Delsarte–Yudin and Cohn–Woo three-point bounds for 40 particles on the sphere S³ with the Riesz repulsion 1/r²

N = 40 classical particles lie on the unit sphere in ℝ⁴, and r is the chord between two. The energy E sums 1/r² over all 780 pairs, and E₀ is its minimum.

Bounds are rounded outwards (lower ones down, upper ones up) after allowing for numerical error, which can move even a round value. The percentages that pairs and triples leave or close come from the printed bounds, and shares of the slack are rounded so that they add up.

With t = x·y = 1 − r²/2, a pair has f(t) = 1/(2 − 2t). The zonal polynomials of S³ are P₁ = t, P₂ = (4t² − 1)/3, P₃ = 2t³ − t, P₄ = (16t⁴ − 12t² + 1)/5, P₅ = (16t⁵ − 16t³ + 3t)/3, P₆ = (64t⁶ − 80t⁴ + 24t² − 1)/7, P₇ = 16t⁷ − 24t⁵ + 10t³ − t, … By the addition theorem, each structure factor S_k = 1 + (1/20) Σ_pairs P_k(t) is a sum of squares. For h = Σ c_k P_k,
E = 800 c₀ − 20 h(1) + Σ_pairs (f − h) + 20 Σ_(k≥1) c_k S_k,
so E₀ ≥ 800 c₀ − 20 h(1) if h ≤ f and c₁, c₂, … ≥ 0.

Where should h touch f? The uniform moments are ⟨t^j⟩ = 0, 1/4, 0, 1/8, 0, 5/64, 0, … If S₁ to S_m vanished, a particle's 39 partners would have Σ t^j = 40⟨t^j⟩ − 1 = −1, 9, −1, 4, −1, 17/8, −1, … up to j = m. Rule m, the Gauss or Radau quadrature for these sums, puts w partners at each root t of a polynomial. As f's derivatives are nonnegative, its Hermite interpolant there is an h ≤ f. Each has c_k ≥ 0, and proves E₀ ≥ 20 Σ w f. The last column is the rule's own 1 + Σ w P_(m+1)(t), which no real configuration can make negative. All entries are calculated from the unrounded t and w.
m | polynomial | t (w) | f(t) | lower bound | S_(m+1)
1 | 39t + 1 | −1/39 (39) | 0.4875 | 380 | −12
2 | (t + 1)(19t − 4) | −1 (7.61), 4/19 (31.39) | 0.2500, 0.6333 | 435.6 | −13
3 | 35t² + 3t − 8 | −0.523 (18.8), 0.437 (20.2) | 0.3283, 0.8883 | 482.3 | −5.9
4 | (t + 1)(24t² − 5t − 4) | −1 (2.6), −0.317 (20.8), 0.525 (15.6) | 0.2500, 0.3796, 1.054 | 499.6 | −5.6
5 | 26t³ + 6t² − 11t − 1 | −0.735 (8.69), −0.088 (18.47), 0.593 (11.84) | 0.2882, 0.4594, 1.227 | 510.49 | −2.2
6 | (t + 1)(8t³ − 3t) | −1 (1), −0.612 (10.67), 0 (16.67), 0.612 (10.67) | 0.2500, 0.3101, 0.5000, 1.290 | 512.99 | 0
The rule for m = 7 is the same. Rule 6 has S₈ = 6.7, S₉ = 0, S₁₀ = −0.91, S₁₁ = 0, S₁₂ = 1.9. Imposing S_k ≥ 0 up to k = 22 gives 513.27.

For an explicit h of degree 6, round the nodes to −1, −0.6, −0.6, 0, 0, 0.6, 0.6 (doubled where h is tangent). Calculated unrounded and shown to 5 decimals, f's divided differences are
order 0: 0.25, 0.3125, 0.3125, 0.5, 0.5, 1.25, 1.25
order 1: 0.15625, 0.19531, 0.3125, 0.5, 1.25, 3.125
order 2: 0.09766, 0.19531, 0.3125, 1.25, 3.125
order 3: 0.09766, 0.19531, 0.78125, 3.125
order 4: 0.09766, 0.48828, 1.95313
order 5: 0.24414, 1.2207
order 6: 0.61035
h = 0.25 + 0.15625(t + 1) + 0.09766(t + 1)(t + 0.6) + 0.09766(t + 1)(t + 0.6)² + 0.09766(t + 1)(t + 0.6)²t + 0.24414(t + 1)(t + 0.6)²t² + 0.61035(t + 1)(t + 0.6)²t²(t − 0.6)
= 0.5 + 0.5t + 0.4209t² + 0.3418t³ + 0.78125t⁴ + 1.2207t⁵ + 0.61035t⁶
= 0.75056 + 1.05237 P₁ + 1.01262 P₂ + 0.78125 P₃ + 0.48256 P₄ + 0.22888 P₅ + 0.06676 P₆.
Here f − h = (t + 1)(t + 0.6)²t²(t − 0.6)² f⁽⁷⁾(ξ)/5040 ≥ 0, h(1) = 4.375 and E₀ ≥ 512.9.

Could real particles follow rule 6? Call its shells A, B, C, D. The polynomials ℓ_a = Σ ℓ_ak P_k that are 1 on shell a and 0 on the others are −0.2 P₁ − 0.8 P₃, 0.3333 − 0.3865 P₁ + P₂ + 1.7199 P₃, 0.3333 − 0.3333 P₁ − 2 P₂ − 1.3333 P₃, 0.3333 + 0.9199 P₁ + P₂ + 0.4135 P₃. Sums of their products would be uniform averages, so a pair in shell c, at t, would carry 40 Σ ℓ_ak ℓ_bk P_k(t)/n_k − ℓ_a(1)δ_bc − ℓ_b(1)δ_ac triangles with the other sides a and b, where n_k = 1, 4, 9, 16 counts harmonics. The table uses the unrounded t and ℓ, and takes each triangle on one of its sides.
ab on c | Gram determinant | count
AA on A | −4 | 0
AB on A | −2.6 | 0
AC on A | −1 | 0
AD on A | −0.15 | 0
BB on A | −1.5 | 0
BC on A | −0.375 | 0
BD on A | 0 | 10.667
CC on A | 0 | 16.667
CD on A | −0.375 | 0
DD on A | −1.5 | 0
BB on B | −0.584 | 0.069
BC on B | 0.25 | 4.63
BD on B | 0.334 | 4.968
CC on B | 0.625 | 7.407
CD on B | 0.25 | 4.63
DD on B | −0.584 | 0.069
CC on C | 1 | 5.185
CD on C | 0.625 | 4.741
DD on C | 0.25 | 2.963
DD on D | 0.334 | 4.968
The count is positive, although a negative determinant forbids the triangle, for BB on B and DD on B.

For three distinct particles x, y, z let u = x·y, v = x·z, p = y·z − uv and q = (1 − u²)(1 − v²). The zonal polynomials of the azimuths about x become Q₀ = 1, Q₁ = p, Q₂ = (3p² − q)/2, Q₃ = (5p³ − 3pq)/2, Q₄ = (35p⁴ − 30p²q + 3q²)/8, Q₅ = (63p⁵ − 70p³q + 15pq²)/8, … Averaged over triples, M_k[i, j] = 38⟨u^i v^j Q_k⟩ + ⟨u^(i+j) (1 − u²)^k⟩ is positive semidefinite, by the same addition theorem, and the Gram determinant requires q ≥ p². A semidefinite program adds this up to total degree D, and interval arithmetic verifies its bound.
D | moments | nearest shells t (w) with w > 0.06, uncertified | lower bound | seconds
12 | 101 | −1 (1), −0.63 (9.8), −0.15 (6.3), 0.06 (11.4), 0.62 (10.4) | no gain | 1.8
14 | 146 | …, −0.25 (2.2), −0.04 (9.3), 0.11 (6.4), 0.58 (0.4), 0.62 (9.9) | 513.36 | 3.1
16 | 203 | …, −0.14 (7.6), 0.09 (10), 0.3 (0.3), 0.62 (10.1), 0.69 (0.1) | 513.60 | 8.4

The best of 1000 numerical descents has, numerically, 18 kinds of site, with t from −1 to 0.694. Its verified energy gives 513.60 ≤ E₀ ≤ 514.91. Random positions average 780.0, so the correlation energy (the amount that the upper bound saves) is 265.1. Pairs alone leave 0.62% of the correlation energy. Triples close 0% of that at D = 12, 5.5% at D = 14 and 20.1% at D = 16, leaving 0.49%.

At D = 16 the gain over pairs (uncertified) falls to 63% without M₁, 83% without M₂, 67% without M₃, 79% without M₄ and 93% without M₅. It stays above 95% without any one of q ≥ p² and M₀. These tests don't cover the other constraints. S₁ to S₁₀ are 0, 0.00015, 0, 0.00016, 0, 0.050, 0.64, 5.1, 0.55, 0.095 in the relaxed optimum (where 0 means under 10⁻⁴) and 3.3×10⁻⁶, 0.00086, 0.0030, 0.0039, 0.026, 0.13, 1.1, 4.0, 0.62, 0.53 in the trial. On the trial, the certificate's slack comes from penalized triangles (62%), M₄ (11%), M₃ (7%) and smaller terms (20%). No pair's slack can exceed the gap, so interval bounds on it show that a ground state has every r ≥ 0.37.